Weighted cluster bounds for the extended Hubbard model of poly(thieno[3,2-b]thiophene-2,5-diyl sulfide)

An infinite chain of C6H2S3 units is modelled by one π orbital on each of the sites A, B, D, E, G, L (carbon); C, F, M (sulfur). Each cell's bonds, with the far end's cell offset in brackets, are of six types:
  α: A–B, G–L, with t = 2.6
  β: D–E, with t = 2.6
  γ: B–D, E–G, with t = 2.2
  δ: A–C, F–L, with t = 1.7
  ζ: C–E, D–F, with t = 1.7
  θ: L–M, M–A(1), with t = 1.7
Coordination numbers are 3 for A, D, E and L, and 2 for B, C, F, G and M.

  H = Σ_bonds [−t T_ij + V q_i q_j] + Σ_sites (U/2) q_i²,

with T_ij = Σ_σ (c†_iσ c_jσ + h.c.) and q_i = n_i − Z_i. Here V = 2 and U = 6; Z = 1 on A, B, D, E, G and L; Z = 2 on C, F and M. Energies are in eV. There are n = 13/9 electrons per site, or 13 per cell (the neutral chain has 12 per cell, so it is doped), and e is the ground-state energy per site. How well do clusters of 2 to 7 sites bound e from below?

Bounds are rounded outwards (lower ones down, upper ones up), and levels are rounded down unless marked “about”. Unless stated otherwise, gaps and percentages come from the printed numbers.

Single bonds. Sharing each site's terms equally among its bonds writes H − μ Σ q_i, with μ = 6.3, as a sum of two-site operators h.
  α, 2 per cell (1 = A, 2 = B): h = −2.6 T_12 + 2 q_1 q_2 + q_1² + 1.5 q_2² − 2.1 q_1 − 3.15 q_2. Its lowest level, with two electrons, is −5.0515.
  β, 1 per cell (1 = D, 2 = E): h = −2.6 T_12 + 2 q_1 q_2 + (q_1² + q_2²) − 2.1(q_1 + q_2). Its lowest level, with two electrons, is −5.2.
  γ, 2 per cell (1 = B, 2 = D): h = −2.2 T_12 + 2 q_1 q_2 + 1.5 q_1² + q_2² − 3.15 q_1 − 2.1 q_2. Its lowest level, with two electrons, is −4.2677.
  δ, 2 per cell (1 = A, 2 = C): h = −1.7 T_12 + 2 q_1 q_2 + q_1² + 1.5 q_2² − 2.1 q_1 − 3.15 q_2. Its lowest level, with four electrons, is −1.1.
  ζ, 2 per cell (1 = C, 2 = E): h = −1.7 T_12 + 2 q_1 q_2 + 1.5 q_1² + q_2² − 3.15 q_1 − 2.1 q_2. Its lowest level, with four electrons, is −1.1.
  θ, 2 per cell (1 = L, 2 = M): the same h as δ.
A cell has ⟨Σ q_i⟩ = 1, so e ≥ [2 × (−5.0515) − 5.2 + 2 × (−4.2677) + 2 × (−1.1) + 2 × (−1.1) + 2 × (−1.1) + 6.3]/9 ≥ −2.6821.

Upper bounds come from trial states. Uncorrelated sites, filled at random so as to minimize just the on-site terms, have energy 59/162. A Hartree–Fock state (local spins up to 0.18, a net spin of 0.06 per site) gives e ≤ −1.3057. Matrix-product states of bond dimension 16, 40 and 100 give e ≤ −1.3782, −1.3835 and −1.3844. A gap is the distance from a lower bound to −1.3844, relative to the energy 59/162 + 1.3844 ≈ 1.7486 gained over the uncorrelated sites.

Anderson's clusters. Averaging a ground state over the lattice's symmetries keeps its energy and gives equivalent terms equal means. The equivalent sites are A ~ L, B ~ G, C ~ F and D ~ E. So if a cluster operator h has the same total coefficient, for each type of term, as one cell of H − μ Σ q_i, then 9e − μ = ⟨h⟩, which is at least the lowest level λ of h over all sectors of particle number and Sᶻ. Each bound has its own best μ, and a cluster's means refer to a mixture of the lowest states of h with the right density. Several clusters (I, II, …) may share h, and then their λ add. In equal sharing, each of them counts once for every symmetric copy that it has per cell. The table gives the lower bound on e when each total is shared equally, and when the shares are optimized. Sites are named by position, so B1 is site B of cell 1.
row | sites | shape | bonds | largest sector | equal weights | optimized | gap | seconds
(a) | B0 D0 E0; A0 B0 C0; C0 D0 E0; G0 L0 M0 | path; path; path; path | 1β 1γ; 1α 1δ; 1β 1ζ; 1α 1θ | 9 | −2.2807 | −1.9817 | 34% | 0.3
(b) | A0 B0 D0; A0 C0 E0; L0 M0 A1; B0 D0 E0 | path; path; path; path | 1α 1γ; 1δ 1ζ; 2θ; 1β 1γ | 9 | −2.2191 | −1.8981 | 29% | 0.3
(c) | B0 D0 E0 F0; F0 G0 L0 M0; A0 B0 D0 E0 | star; star; path | 1β 1γ 1ζ; 1α 1δ 1θ; 1α 1β 1γ | 36 | −2.0126 | −1.7371 | 20% | 0.4
(d) | F0 G0 L0 M0; B0 D0 E0 F0; A0 B0 C0 D0 | star; star; path | 1α 1δ 1θ; 1β 1γ 1ζ; 1α 1γ 1δ | 36 | −1.9937 | −1.7663 | 22% | 0.4
(e) | A0 B0 C0 D0 E0; F0 G0 L0 M0 A1; A0 B0 D0 E0 F0 | 5-ring; tree; tree | 1α 1β 1γ 1δ 1ζ; 1α 1δ 2θ; 1α 1β 1γ 1ζ | 100 | −1.7870 | −1.5327 | 8.5% | 1
(f) | D0 E0 F0 G0 L0 M0; C0 E0 G0 L0 M0 A1 | 5-ring, one dangling site; path | 1α 1β 1γ 1δ 1ζ 1θ; 1α 1γ 1ζ 2θ | 400 | −1.8335 | −1.5200 | 7.8% | 2
(g) | B0 D0 E0 F0 G0 L0 M0; D0 E0 F0 G0 L0 M0 A1 | 5-ring, two dangling sites; 5-ring, two dangling sites | 1α 1β 2γ 1δ 1ζ 1θ; 1α 1β 1γ 1δ 1ζ 2θ | 1225 | −1.7041 | −1.4957 | 6.4% | 5
With equal weights (f) loses to some smaller cluster. Optimized, (e) with 5 sites beats every equal-weight row.

Number the sites as listed, from 1. Row (b) has bonds α 12, γ 23 in I, δ 12, ζ 23 in II, θ 12 23 in III and β 23, γ 12 in IV. In its certificate, at μ = 4.15, h is the sum over rows of the coefficient times the average of the operators.
operators | equal share | mean at equal shares (uncertified) | optimized coefficient, rounded
T_ij on γ bonds, total −4.4:
  I: T_23 | 1/2 | 0.84 | −2.87
  IV: T_12 | 1/2 | 1.22 | −1.53
q_i² on A and L, total 6:
  I: q_1² | 1/3 | 0.50 | 4.06
  II: q_1² | 1/3 | 0.31 | 1.01
  III: q_1², q_3² | 1/3 | 0.59 | 0.93
q_i² on B and G, total 6:
  I: q_2² | 1/2 | 0.49 | 5.42
  IV: q_1² | 1/2 | 0.70 | 0.58
q_i² on D and E, total 6:
  I: q_3² | 1/4 | 0.83 | 0.43
  II: q_3² | 1/4 | 0.29 | 0.54
  IV: q_2² | 1/4 | 0.51 | 4.18
  IV: q_3² | 1/4 | 0.59 | 0.85
q_i q_j on γ bonds, total 4:
  I: q_2 q_3 | 1/2 | −0.13 | 1.61
  IV: q_1 q_2 | 1/2 | −0.31 | 2.39
q_i on A and L, total −8.3:
  I: q_1 | 1/3 | 0.22 | −5.14
  II: q_1 | 1/3 | 0.20 | −1.61
  III: q_1, q_3 | 1/3 | 0.58 | −1.55
q_i on B and G, total −8.3:
  I: q_2 | 1/2 | −0.04 | −7.65
  IV: q_1 | 1/2 | 0.68 | −0.65
q_i on D and E, total −8.3:
  I: q_3 | 1/4 | 0.83 | 0.19
  II: q_3 | 1/4 | 0.12 | −1.32
  IV: q_2 | 1/4 | −0.18 | −5.46
  IV: q_3 | 1/4 | 0.50 | −1.71
The terms that leave no choice add −5.2 T_12 + 4 q_1 q_2 on I; −3.4 T_12 − 3.4 T_23 + 6 q_2² + 4 q_1 q_2 + 4 q_2 q_3 − 8.3 q_2 on II; −3.4(T_12 + T_23)/2 + 3 q_2² + 4(q_1 q_2 + q_2 q_3)/2 − 4.15 q_2 on III; −2.6 T_23 + 2 q_2 q_3 on IV.
With 0, 1, 2, … electrons the lowest levels are about 28.12, 6.00, −8.96, −10.477, −10.474, −6.10, 2.92 on I; 61.08, 25.85, 1.84, −1.07, −3.455, −3.454, −1.38 on II; 30.78, 13.16, 1.14, −0.40, −1.680, −1.682, −0.62 on III; 17.82, 2.93, −5.18, −5.622, −5.623, −3.26, 2.18 on IV. The proved minima give e ≥ [−10.4770 − 3.4548 − 1.6823 − 5.6230 + 4.15]/9 ≥ −1.8986. A separate certificate, not shown, has less rounded coefficients, and its own minima over all particle numbers give −1.8981. Equal weights let ⟨q_3⟩ in I exceed ⟨q_2⟩ in IV by 1.01, and the optimum brings both to about 0.31.

Reweighting (b) gains 0.3210, or 38% of its gap at equal weights. By the unrounded bounds of separate runs, reweighting only q_i gives 80% of that gain, only q_i² gives 19%, only T_ij gives 5% and only q_i q_j gives 4%. Reweighting all but q_i gives 31%, all but q_i² gives 81%, all but T_ij gives 99% and all but q_i q_j gives over 99%.

The gap 0.5137 of (b) splits among the terms of H by the difference of their uncertified means:
term | coefficient per site | mean in the bound | in the best trial state | part of the gap
T_ij on α bonds | −26/45 | 1.3560 | 1.3233 | 0.0189
T_ij on β bonds | −13/45 | 1.3206 | 1.1357 | 0.0534
T_ij on γ bonds | −22/45 | 1.3016 | 1.0978 | 0.0996
T_ij on δ bonds | −17/45 | 0.8272 | 0.4586 | 0.1392
T_ij on ζ bonds | −17/45 | 0.8462 | 0.4410 | 0.1531
T_ij on θ bonds | −17/45 | 0.8169 | 0.4175 | 0.1509
q_i² on A and L | 2/3 | 0.4684 | 0.4211 | −0.0315
q_i² on B and G | 2/3 | 0.4734 | 0.4241 | −0.0329
q_i² on C and F | 2/3 | 0.2925 | 0.1250 | −0.1117
q_i² on D and E | 2/3 | 0.4799 | 0.4530 | −0.0179
q_i² on M | 1/3 | 0.2873 | 0.1126 | −0.0582
q_i q_j on α bonds | 4/9 | −0.1295 | −0.1503 | −0.0092
q_i q_j on β bonds | 2/9 | −0.1079 | −0.1214 | −0.0030
q_i q_j on γ bonds | 4/9 | −0.1220 | −0.1256 | −0.0016
q_i q_j on δ bonds | 4/9 | −0.1969 | −0.0803 | 0.0518
q_i q_j on ζ bonds | 4/9 | −0.1901 | −0.0661 | 0.0551
q_i q_j on θ bonds | 4/9 | −0.1953 | −0.0656 | 0.0576
These approximate parts add up to 0.5136.

Result: −1.4957 ≤ e ≤ −1.3844 eV, a gap of 6.4%. The lower bound comes from row (g), by a separate certificate that is not shown. The best mean-field energy found, −1.3057, is too high by 0.0787 to 0.1900.